Temple's bound for H₆⁵⁺ as a piece of the body-centred cubic lattice

Nuclei 1–6, each of charge 1, are fixed at (0,2,1), (1,1,0), (1,1,2), (2,0,1), (3,1,0) and (4,2,1), in units of 2.5/√3. An electron in ℝ³, at distances r₁, …, r₆ from them, has H = −½Δ − 1/r₁ − … − 1/r₆ in atomic units. We enclose its ground energy E from a trial function's mean ⟨H⟩ and variance σ².

Bounds are rounded outwards (lower ones down, upper ones up), and gaps come from the printed numbers. Each basis's ⟨H⟩ and Eckart's numerator are rounded up, and ρ and Eckart's denominator down.

The point group is C₁, and no two sites are equivalent. The distances, which the sums use unrounded, are
site | to 1 | to 2 | to 3 | to 4 | to 5 | to 6 | others' charge/distance, summed | ⟨H⟩ in its 1s orbital
1 | 0 | 2.5 | 2.5 | 4.08 | 4.79 | 5.77 | 1.43 | −1.91
2 | 2.5 | 0 | 2.89 | 2.5 | 2.89 | 4.79 | 1.70 | −2.17
3 | 2.5 | 2.89 | 0 | 2.5 | 4.08 | 4.79 | 1.60 | −2.08
4 | 4.08 | 2.5 | 2.5 | 0 | 2.5 | 4.08 | 1.69 | −2.16
5 | 4.79 | 2.89 | 4.08 | 2.5 | 0 | 2.5 | 1.60 | −2.08
6 | 5.77 | 4.79 | 4.79 | 4.08 | 2.5 | 0 | 1.24 | −1.73

If ρ is at most the next level, then ⟨(H−E)(H−ρ)⟩ ≥ 0, so E ≥ ⟨H⟩ − σ²/(ρ − ⟨H⟩) once ⟨H⟩ < ρ. Birman–Schwinger with N Sturmian shells on each of the 6 sites and a bounded tail certifies these floors under the first three levels:
N | lowest | second | third | time
2 | −3.61 | −3.58 | −3.56 | 70 ms
4 | −2.55 | −2.32 | −2.22 | 0.1 s
6 | −2.46 | −2.16 | −2.04 | 0.6 s
8 | −2.438 | −2.126 | −2.003 | 3.3 s
So take ρ = −2.13.

As a first trial function u, add up
3e^(−r₁²);
2e^(−0.12r₂²) + 10e^(−r₂²);
e^(−0.12r₃²) + 6e^(−r₃²);
e^(−0.12r₄²) + 10e^(−r₄²);
e^(−0.12r₅²) + 6e^(−r₅²);
e^(−r₆²).
With T = −½Δ and V = T − H, normalized u has ⟨T⟩ = 0.444, ⟨V⟩ = 2.722, ‖Tu‖² = 0.871, 2⟨Tu,Vu⟩ = 3.557 and ⟨V²⟩ = 8.430. So ⟨H⟩ is in [−2.279, −2.278] and σ² = ‖Hu‖² − ⟨H⟩² ≈ 0.871 − 3.557 + 8.430 − 5.191, from unrounded integrals, is at most 0.554, which gives E ≥ −2.279 − 0.554/0.148 ≥ −6.03.

Now give each site Gaussians with exponents 0.025×2.5ʲ, j = 0–31 for s, 1–10 for p, 1–6 for d and 2–4 for f; the interval integrals take 31 s. Temple uses the Ritz vector, and Lehmann's bound is Temple's maximized over the basis, which grows in j or in angular momentum, whichever gives the smaller σ². The split is the percentage of σ² within 0.12 of a site, from 0.12 to 1.2, and beyond 1.2 (uncertified).
basis | size | ⟨H⟩ | σ² ≤ | split | Temple | Lehmann | its gap/(−E)
s, j≤3 | 24 | −2.329 | 0.400 | 33/50/17 | −4.34 | −4.23 | 78%
s, j≤6 | 42 | −2.372 | 0.281 | 65/20/15 | −3.54 | −3.40 | 42%
s, j≤10 | 66 | −2.374 | 0.119 | 36/28/36 | −2.87 | −2.81 | 18%
sp, j≤10 | 246 | −2.426 | 0.0424 | 86/5/9 | −2.57 | −2.57 | 5.9%
sp, j≤15 | 276 | −2.4260 | 0.00949 | 41/18/41 | −2.459 | −2.456 | 1.2%
spd, j≤15 | 456 | −2.4281 | 0.00416 | 93/3/4 | −2.443 | −2.442 | 0.57%
spd, j≤20 | 486 | −2.42815 | 0.000701 | 56/19/25 | −2.4306 | −2.4303 | 0.089%
spd, j≤25 | 516 | −2.428158 | 0.000360 | 15/37/48 | −2.42937 | −2.42914 | 0.040%
spdf, j≤25 | 642 | −2.428206 | 8.47×10⁻⁵ | 53/27/20 | −2.42850 | −2.42843 | 0.0092%
spdf, j≤31 | 678 | −2.4282060 | 4.78×10⁻⁵ | 16/48/36 | −2.428367 | −2.428306 | 0.0041%
In the last row Temple's bound is 4.78×10⁻⁵/0.298 ≈ 0.00016 under ⟨H⟩, and beats the Sturmian floor −2.438.

Raising the top exponent from 23283 to 2.3×10⁶ divides σ² by 5.9 and lifts Temple's bound by 0.012, while the unrounded ⟨H⟩ moves by 6×10⁻⁹. A missing cusp costs variance in proportion to (charge × ψ)² at the site. The best ψ has |ψ| = 0.12 at {1}, |ψ| = 0.33 at {2}, |ψ| = 0.23 at {3}, |ψ| = 0.33 at {4}, |ψ| = 0.19 at {5} and |ψ| = 0.033 at {6}, which, counting every site, predicts shares of 4%, 34%, 16%, 34%, 11% and <1%; within 0.12 of the sites, the row spd, j≤15 has 5%, 34%, 16%, 34%, 11% and <1%.

Leaving out some of the 678 functions moves the two unrounded bounds as follows:
left out | ⟨H⟩ rises by | Lehmann falls by
j>10 | 5.7×10⁻⁶ | 0.11
exponents up to 0.0625 | 3.4×10⁻⁷ | 5.7×10⁻⁶
p | 0.0015 | 0.025
d | 0.0013 | 0.011
f | 4.7×10⁻⁵ | 0.00071
those on {1} | 0.0021 | 0.0039
those on {2} | 0.015 | 0.053
those on {3} | 0.0075 | 0.013
those on {4} | 0.014 | 0.045
those on {5} | 0.0050 | 0.0054
those on {6} | 0.00018 | 0.00080

The second level's floor from N = 2, −3.58, is under E itself and can't serve as ρ. With ρ = −2.32 from N = 4, Temple's last gap would be 0.00044 in place of 0.00016. Lehmann's method with two levels under ρ = −2.01 gives E ≥ −2.428277. Its floor for the second level, with the second Ritz value, puts that level in [−2.11028, −2.11000], which is [0.31792, 0.31828] above E. By Eckart's inequality, at most (⟨H⟩ − E)/(ρ − E) ≤ 7.1×10⁻⁵/0.298 ≤ 0.00024 of the last Ritz vector's squared norm lies outside the true state. Altogether −2.428277 ≤ E ≤ −2.428206.